Testing a 2-RDM bound against second-order perturbation theory: two C–N σ bonds and one lone pair of the molecule FN1CC1

The molecule C₂H₄FN (SMILES FN1CC1, with its heavy atoms numbered from the left). Bond lengths in Å: N–C3, N–C4 1.44. We keep 6 electrons in 5 localized RHF/cc-pVDZ orbitals, and freeze the other 26. Filled in the mean field: 1 = σ(N–C3), 2 = σ(N–C4), 3 = sp(N). Empty: 4 = σ*(N–C3), 5 = σ*(N–C4).

H = Σ h_pq E_pq + ½ Σ (pq|rs)(E_pq E_rs − δ_qr E_ps), where E_pq = a_p†a_q + b_p†b_q, and a and b annihilate up and down electrons. Our bounds are for this finite model, defined by these rounded integrals, with h_pq = h_qp, (pq|rs) = (qp|rs) = (rs|pq) and all others zero. Repulsion integrals under 15 were replaced by their mean field. All energies are in millihartree.
h11 = −3549, h22 = −3549, h33 = −3416, h44 = −2468, h55 = −2468, h12 = −275, h13 = −163, h14 = −514, h15 = −54, h23 = −163, h24 = −54, h25 = −514, h34 = −16, h35 = −16, h45 = −56
(11|11) = 739, (11|22) = 503, (11|33) = 518, (11|44) = 653, (11|55) = 473, (22|22) = 739, (22|33) = 518, (22|44) = 473, (22|55) = 653, (33|33) = 787, (33|44) = 490, (33|55) = 490, (44|44) = 640, (44|55) = 450, (55|55) = 640
(12|12) = 30, (13|13) = 34, (14|14) = 165, (15|15) = 19, (23|23) = 34, (24|24) = 19, (25|25) = 165, (34|34) = 35, (35|35) = 35, (45|45) = 17
(11|12) = 35, (11|13) = 30, (11|14) = 58, (11|15) = 37, (11|23) = −17, (11|24) = 16, (11|25) = 103, (11|34) = 44, (11|35) = −17, (11|45) = 16, (22|12) = 35, (22|13) = −17, (22|14) = 103, (22|15) = 16, (22|23) = 30, (22|24) = 37, (22|25) = 58, (22|34) = −17, (22|35) = 44, (22|45) = 16, (33|12) = −21, (33|13) = 26, (33|14) = 148, (33|15) = −15, (33|23) = 26, (33|24) = −15, (33|25) = 148, (33|34) = −18, (33|35) = −18, (44|12) = 28, (44|15) = 28, (44|25) = 92, (44|34) = 34, (55|12) = 28, (55|14) = 92, (55|24) = 28, (55|35) = 34
(12|15) = 19, (12|24) = 19, (12|45) = 16, (13|14) = 21, (13|34) = 26, (13|35) = −17, (14|25) = 69, (15|24) = 15, (15|45) = 15, (23|25) = 21, (23|34) = −17, (23|35) = 26, (24|45) = 15

To see why a bound on the energy E of the lowest singlet is loose, we weaken the correlation. Let F = Σ ε_p n_p, where ε is the diagonal of the Fock matrix, and replace H by F + λ(H − F). Does the bound get the energy right to second order in λ, and which conditions make it do so? The variational 2-RDM (two-electron reduced density matrix) lower bound, or bootstrap, is a semidefinite program. Its unknowns are the one- and two-body moments (expectation values), and it minimizes ⟨H⟩ under conditions that the true state meets. The moments that it finds, the minimizer, need not be those of any state. They can be taken real, and averaged over spin rotations. We start with the sum rules ⟨N⟩ = 6, ⟨E_pq N⟩ = 6⟨E_pq⟩ and ⟨S²⟩ = 0, and with ⟨O†O⟩ ≥ 0 for every O that removes two electrons (the P condition), adds two (Q) or moves one (G). At each step we try further conditions, shortlist them by their results, and from that list keep the cheapest that gains at least nine tenths as much as the best, as λ → 0 when we aim at weak coupling and otherwise at λ = 1.

For orbital 1, say, α1 = a1†a1, β1 = b1†b1, α1′ = 1 − α1, n1 = E11, m1 = 2 − n1, and z1 and d1 project on zero and double occupation. A configuration lists the number of electrons in each orbital. The upper bound comes from a trial state, here the lowest singlet eigenvector, at −12840.756. Its main configurations, with their weights rounded down, are 22200 97.9%, 02220 0.78%, 20202 0.78%, 11211 0.27%, 22020 0.03%, 22002 0.03%. Numbers are computed in floating point unless they are called proved. Proved bounds are rounded outwards. Unproved energies and gains can be off by 1 in their last digit, as we round them so that they add up. Working uses the printed numbers, an expectation value given without working uses the unrounded moments, and a 0 may be a small number rounded.

The ε_p = h_pp + Σ_i [2(pp|ii) − (pi|pi)], summed over filled i, are −832, −832, −625, 545 and 545. The mean-field determinant has ⟨H⟩ = −12803.
Second-order perturbation theory lowers the energy by λ² times the sum over excitations of a squared matrix element divided by the rise in F. That is 165²/2754 ≈ 9.89 for 11→44, 165²/2754 ≈ 9.89 for 22→55, 4(69² − 69·15 + 15²)/2754 ≈ 5.74 for 12→45, 35²/2340 ≈ 0.52 for 33→44, 35²/2340 ≈ 0.52 for 33→55, 19²/2754 ≈ 0.13 for 11→55, 19²/2754 ≈ 0.13 for 22→44 and 0.02 for the rest, which add up to 26.84.

At λ = 1, ½ and ¼, the lowest singlet's energy less the determinant's, divided by λ², is −37.756, −30.966 and −28.688. The gaps that P, Q and G leave, divided by λ², are 1.407, 0.735 and 0.575. Their limit as λ → 0 comes from another semidefinite program, for the first- and second-order changes in the moments, and is 0.462. It isn't zero, so P, Q and G get even the second-order energy wrong.

Step 1. We aim at weak coupling, and look at λ = ¼, with the lowest eigenvector there as the trial state. We show a few of the moments, rounded, in units of 10⁻⁵. We mostly pick ones that differ a lot from the trial state's, or that a test below depends on.
moment | meaning | trial state | minimizer
z1 | σ(N–C3) empty | 27 | 28
m1n4 | holes in σ(N–C3) times electrons in σ*(N–C3) | 119 | 125
m1n5 | holes in σ(N–C3) times electrons in σ*(N–C4) | 15 | 31
n4n5 | electrons in σ*(N–C3) times electrons in σ*(N–C4) | 14 | 35
E41² | a pair from σ(N–C3) to σ*(N–C3) | −3237 | −3348
E12E54 | electrons from σ(N–C4) to σ(N–C3) and from σ*(N–C3) to σ*(N–C4) | −53 | −56
E51E24 | electrons from σ(N–C3) to σ*(N–C4) and from σ*(N–C3) to σ(N–C4) | −2 | −11
Against the trial state, the minimizer changes the terms of H that move no electrons by +0.040. Among the others, it saves most on moving a pair from σ(N–C3) to σ*(N–C3) (−0.046), then a pair from σ(N–C4) to σ*(N–C4) (−0.046).
With K = n4 + n5 electrons excited, ⟨K(K − 1)⟩/⟨K⟩ would be 1 for double excitations alone. It is 1.00 in the trial state and 1.32 in the minimizer, whose excitations come in larger bunches.

To leading order, a double excitation's probability is the square of its amplitude, the moment that moves two electrons from given filled to given empty spin orbitals. So the sum of those squares, divided by half the number of excited electrons, should be at most 1 to that order. It is 0.999 in the trial state and 1.018 in the minimizer, which gets more amplitude than it pays for in excited electrons.

To find the numbered tests, we scan thousands of simple inequalities at the minimizer, and pick a few that it breaks, favouring short ones with a large estimated gain.

Erdahl's T1 condition is ⟨O†O + OO†⟩ ≥ 0 for any sum O of products of three annihilators. The three-body terms cancel.
(1) This tests the amplitude for moving two electrons from σ(N–C3) and σ*(N–C3) to σ(N–C4) and σ*(N–C4) with the T1 operators u = a1b1a4, v = a1a2b5 and w = a3b3a4, writing (u,v) for ⟨u†v + vu†⟩.
(u,u) = ⟨α1β1α4 + α1′β1′α4′⟩ = ⟨α4 + α1′β1′ − α1′α4 − β1′α4⟩ = 36 + 28 − 34 − 28 = 2
(v,v) = ⟨α1α2β5 + α1′α2′β5′⟩ = ⟨β5 + α1′α2′ − α1′β5 − α2′β5⟩ = 36 + 6 − 9 − 28 = 5
(w,w) = ⟨α3β3α4 + α3′β3′α4′⟩ = ⟨α4 + α3′β3′ − α3′α4 − β3′α4⟩ = 36 + 3 − 2 − 2 = 35
(u,v) = ⟨−a2†b5†b1a4⟩ = 6
(u,w) = ⟨a3†b3†b1a1⟩ = 7
(v,w) = 0
For O = 5u − 3v − w, (O,O) = 25(2) + 9(5) + 35 − 30(6) − 10(7) + 6(0) = −120, which is impossible. The trial state gives 25.3.

T2 is like T1, but for products of a creator followed by two annihilators.
(2) This tests the amplitude for moving two electrons from σ(N–C4) and σ*(N–C3) to σ(N–C3) and σ*(N–C4) with the T2 operators u = b1†a1a4 and v = b2†a1a5.
(u,u) = ⟨α1β1′α4 + α1′β1α4′⟩ = ⟨α1′ − α1′β1′ − α1′α4 + β1′α4⟩ = 34 − 28 − 34 + 28 = 0
(v,v) = ⟨α1β2′α5 + α1′β2α5′⟩ = ⟨α1′ − α1′β2′ − α1′α5 + β2′α5⟩ = 34 − 8 − 7 + 28 = 47
(u,v) = ⟨−a5†b1†b2a4⟩ = 6
For O = 9u − v, (O,O) = 81(0) + 47 − 18(6) = −61, which is impossible. The trial state gives 5.2.

T2′ extends T2 by letting each of its two squares add its own single annihilators, on any of the same orbitals, to O. Braces limit O to some orbitals. Three sets in braces give the orbitals for each of O's three factors. Doublet or quartet limits O to that spin.
A condition's cost is its number of Lagrange multipliers: one for an equation or inequality, and r(r + 1)/2 for each spin block with r rows, which makes 1000 for P, Q and G.
Several candidates are chosen in advance, with each factor on all the filled or all the empty orbitals. They include two blocks of T2′ that we already expect, together, to get the second order right. To search for good orbitals for another condition, we estimate the gains of many choices at the λ that we look at, solve with up to three of the most promising, and list the best at that λ. Other candidates may just take the orbitals of a numbered test. In all we solve with 18 conditions, and list 12.
condition | cost | gap/λ² at 1 | at ½ | at ¼ | as λ → 0
(2) with any coefficients | 3 | 1.404 | 0.698 | 0.531 | 0.430
(1) with any coefficients | 6 | 1.336 | 0.688 | 0.544 | 0.458
T1 on {1,2,3}{1,2,3}{4,5} | 192 | 1.158 | 0.554 | 0.457 | 0.410
T2 on {4,5}†{1,2,3}{1,2,3} | 192 | 1.407 | 0.735 | 0.575 | 0.462
T2′ on {1,2,3}†{4,5}{4,5} | 259 | 1.032 | 0.343 | 0.146 | 0.000
quartet T2 on {1,2,4,5} | 300 | 0.529 | 0.066 | 0.018 | 0.001
T2 on {4,5}†{1,2,3}{4,5} | 378 | 0.857 | 0.186 | 0.081 | 0.054
T2′ on {4,5}†{1,2,3}{1,2,3} | 427 | 1.216 | 0.429 | 0.200 | 0.072
T2′ on {1,2}†{4,5}{1,2,5} | 520 | 1.024 | 0.251 | 0.083 | 0.004
doublet T2 on {2,4,5}†{2,5}{1,4,5} | 561 | 0.945 | 0.279 | 0.146 | 0.094
T2′ on {1,2,3}†{4,5}{4,5} plus T2′ on {4,5}†{1,2,3}{1,2,3} | 686 | 1.028 | 0.342 | 0.146 | 0.000
doublet T1 | 820 | 0.271 | 0.037 | 0.009 | 0.001
The cheapest that gets the second order right, to these digits, is T2′ on {1,2,3}†{4,5}{4,5}. We keep T2′ on {1,2,3}†{4,5}{4,5}.

Step 2. We aim at full strength, and look at λ = 1.
moment | meaning | trial state | minimizer
m1n5 | holes in σ(N–C3) times electrons in σ*(N–C4) | 397 | 800
m2n5 | holes in σ(N–C4) times electrons in σ*(N–C4) | 3543 | 3772
n4n5 | electrons in σ*(N–C3) times electrons in σ*(N–C4) | 327 | 891
E41E52 | electrons from σ(N–C3) to σ*(N–C3) and from σ(N–C4) to σ*(N–C4) | −9672 | −10138
E51E24 | electrons from σ(N–C3) to σ*(N–C4) and from σ*(N–C3) to σ(N–C4) | −8 | −173
Against the trial state, the minimizer changes the terms of H that move no electrons by +2.02. Among the others, it saves most on moving two electrons from σ(N–C3) and σ(N–C4) to σ*(N–C3) and σ*(N–C4) (−0.73), then a pair from σ(N–C3) to σ*(N–C3) (−0.33), then a pair from σ(N–C4) to σ*(N–C4) (−0.33).
⟨K(K − 1)⟩/⟨K⟩ is 1.29, against 1.02 in the trial state.

(3) This tests the amplitude for moving two electrons from σ(N–C3) and σ*(N–C3) to σ(N–C4) and σ*(N–C4) with the T1 operators u = a2b2a5, v = a1a2b4 and w = a3b3a5.
(u,u) = ⟨α2β2α5 + α2′β2′α5′⟩ = ⟨α5 + α2′β2′ − α2′α5 − β2′α5⟩ = 1083 + 846 − 995 − 891 = 43
(v,v) = ⟨α1α2β4 + α1′α2′β4′⟩ = ⟨β4 + α1′α2′ − α1′β4 − α2′β4⟩ = 1083 + 126 − 891 − 225 = 93
(w,w) = ⟨α3β3α5 + α3′β3′α5′⟩ = ⟨α5 + α3′β3′ − α3′α5 − β3′α5⟩ = 1083 + 110 − 96 − 93 = 1004
(u,v) = ⟨a5†b2†b4a1⟩ = −102
(u,w) = ⟨a3†b3†b2a2⟩ = 233
(v,w) = 0
For O = 5u + 3v − w, (O,O) = 25(43) + 9(93) + 1004 + 30(−102) − 10(233) − 6(0) = −2474, which is impossible. The trial state gives 630.

We can ask that a few orbitals have a positive reduced density matrix, with only the electron numbers and spins that the other orbitals can complete. Its higher moments are new unknowns, shared with any other condition on those orbitals.
We solve with 10 conditions, and list 6.
condition | cost | gap/λ² at 1 | at ½ | at ¼ | as λ → 0
T1 on {2,3}{4,5}{1,2,3} | 157 | 0.863 | 0.261 | 0.109 | 0.000
density matrices of {1,2,3}, {1,2,4}, {1,4,5} and {2,4,5} | 364 | 0.564 | 0.065 | 0.013 | 0.000
T2 on {1,2,4} | 423 | 0.977 | 0.322 | 0.138 | 0.000
T2′ on {4,5}†{1,2,3}{1,2,3} | 427 | 1.028 | 0.342 | 0.146 | 0.000
T2 on {2,4,5}†{4,5}{1,2,4,5} | 786 | 0.566 | 0.107 | 0.029 | 0.000
T2 on {1,2,3}†{1,2,3}{4,5} | 837 | 0.700 | 0.154 | 0.059 | 0.000
We keep the density matrices of {1,2,3}, {1,2,4}, {1,4,5} and {2,4,5}.

Step 3. We aim at full strength, and look at λ = 1.
moment | meaning | trial state | minimizer
d5 | σ*(N–C4) doubly occupied | 878 | 923
m1n5 | holes in σ(N–C3) times electrons in σ*(N–C4) | 397 | 558
n4n5 | electrons in σ*(N–C3) times electrons in σ*(N–C4) | 327 | 575
E41² | a pair from σ(N–C3) to σ*(N–C3) | −17688 | −17919
E51E45 | electrons from σ(N–C3) to σ*(N–C4) and from σ*(N–C4) to σ*(N–C3) | −30 | −97
Against the trial state, the minimizer changes the terms of H that move no electrons by +1.60. Among the others, it saves most on moving a pair from σ(N–C3) to σ*(N–C3) (−0.38), then two electrons from σ(N–C3) and σ(N–C4) to σ*(N–C3) and σ*(N–C4) (−0.38), then a pair from σ(N–C4) to σ*(N–C4) (−0.34).

(4) This tests the amplitude for moving two electrons from σ(N–C4) and σ*(N–C3) to σ(N–C3) and σ*(N–C4) with the T2 operators u = b5†a1a5, v = b5†a2a4 and w = b5†a4a5.
(u,u) = ⟨α1α5β5′ + α1′α5′β5⟩ = ⟨α5 − α1′α5 + α1′β5 − α5β5⟩ = 1073 − 124 + 155 − 923 = 181
(v,v) = ⟨α2α4β5′ + α2′α4′β5⟩ = ⟨α4 − α2′α4 + α2′β5 − α4β5⟩ = 1069 − 123 + 875 − 179 = 1642
(w,w) = ⟨α4α5β5′ + α4′α5′β5⟩ = ⟨β5 + α4α5 − α4β5 − α5β5⟩ = 1073 + 108 − 179 − 923 = 79
(u,v) = ⟨a1†a5†a4a2⟩ = −574
(u,w) = ⟨a4†a1α5 − a4†a1β5⟩ = 34 − 20 = 14
(v,w) = ⟨−a5†a2α4 + a5†a2β5⟩ = −33 + 86 = 53
For O = 3u + v − w, (O,O) = 9(181) + 1642 + 79 + 6(−574) − 6(14) − 2(53) = −284, which is impossible. The trial state gives 119.

We solve with 8 conditions, and list 6.
condition | cost | gap/λ² at 1 | at ½ | at ¼ | as λ → 0
T2 on {5}†{4,5}{1,2,4} | 81 | 0.509 | 0.065 | 0.013 | 0.000
T1 on {1,2,3}{4,5}{4,5} | 84 | 0.522 | 0.064 | 0.013 | 0.000
T2 on {4,5}†{1,2,3}{4,5} | 378 | 0.494 | 0.064 | 0.013 | 0.000
T2′ on {1,2,5} | 606 | 0.563 | 0.065 | 0.013 | 0.000
T2 on {1,2,3}†{1,2,3}{4,5} | 837 | 0.456 | 0.054 | 0.011 | 0.000
all of T1 | 875 | 0.176 | 0.028 | 0.006 | 0.000
We keep all of T1.

Step 4. We aim at full strength, and look at λ = 1.
moment | meaning | trial state | minimizer
m3 | holes in sp(N) | 191 | 204
n4 | electrons in σ*(N–C3) | 2048 | 2076
n5 | electrons in σ*(N–C4) | 2048 | 2076
E41² | a pair from σ(N–C3) to σ*(N–C3) | −17688 | −17755
E41E52 | electrons from σ(N–C3) to σ*(N–C3) and from σ(N–C4) to σ*(N–C4) | −9672 | −9884
Against the trial state, the minimizer changes the terms of H that move no electrons by +0.538. Among the others, it saves most on moving two electrons from σ(N–C3) and σ(N–C4) to σ*(N–C3) and σ*(N–C4) (−0.270), then a pair from σ(N–C3) to σ*(N–C3) (−0.110), then a pair from σ(N–C4) to σ*(N–C4) (−0.100).

condition | cost | gap/λ² at 1 | at ½ | at ¼ | as λ → 0
T1 on {1,2,3}{4,5}{4,5} | 84 | 0.176 | 0.028 | 0.006 | 0.000
T2 on {4,5}†{1,2,3}{4,5} | 378 | 0.176 | 0.028 | 0.006 | 0.000
T2 on {1,2,3}†{1,2,3}{4,5} | 837 | 0.176 | 0.028 | 0.006 | 0.000
quartet T2 | 1275 | 0.111 | 0.018 | 0.004 | 0.000
We keep quartet T2.

At λ = 1 the gap is now 0.111, and the error in the second-order energy has gone from 0.462 to 0.000. Leaving out each addition in turn would lose 0.000, 0.003, 0.014 and 0.065 at λ = 1. For comparison, P, Q and G would leave 0.271 with all of T1 at a cost of 875, or 0.007 with all of T2′ at a cost of 10455.

For the conditions that we kept, the Lagrange multipliers write H as a constant plus terms with nonnegative expectation values (a sum-of-squares certificate, too long to print). Rounding them and the trial state, checking in exact arithmetic and rounding the result outwards proves −12840.867 ≤ E ≤ −12840.755.
Evaluating the certificate in the trial state shows where the remaining gap is, rounded so as to add up: 0.001 in P, 0.012 in Q, 0.071 in G, 0.003 in T2′ on {1,2,3}†{4,5}{4,5}, 0.003 in the density matrices of {1,2,3}, {1,2,4}, {1,4,5} and {2,4,5}, 0.004 in all of T1 and 0.017 in quartet T2.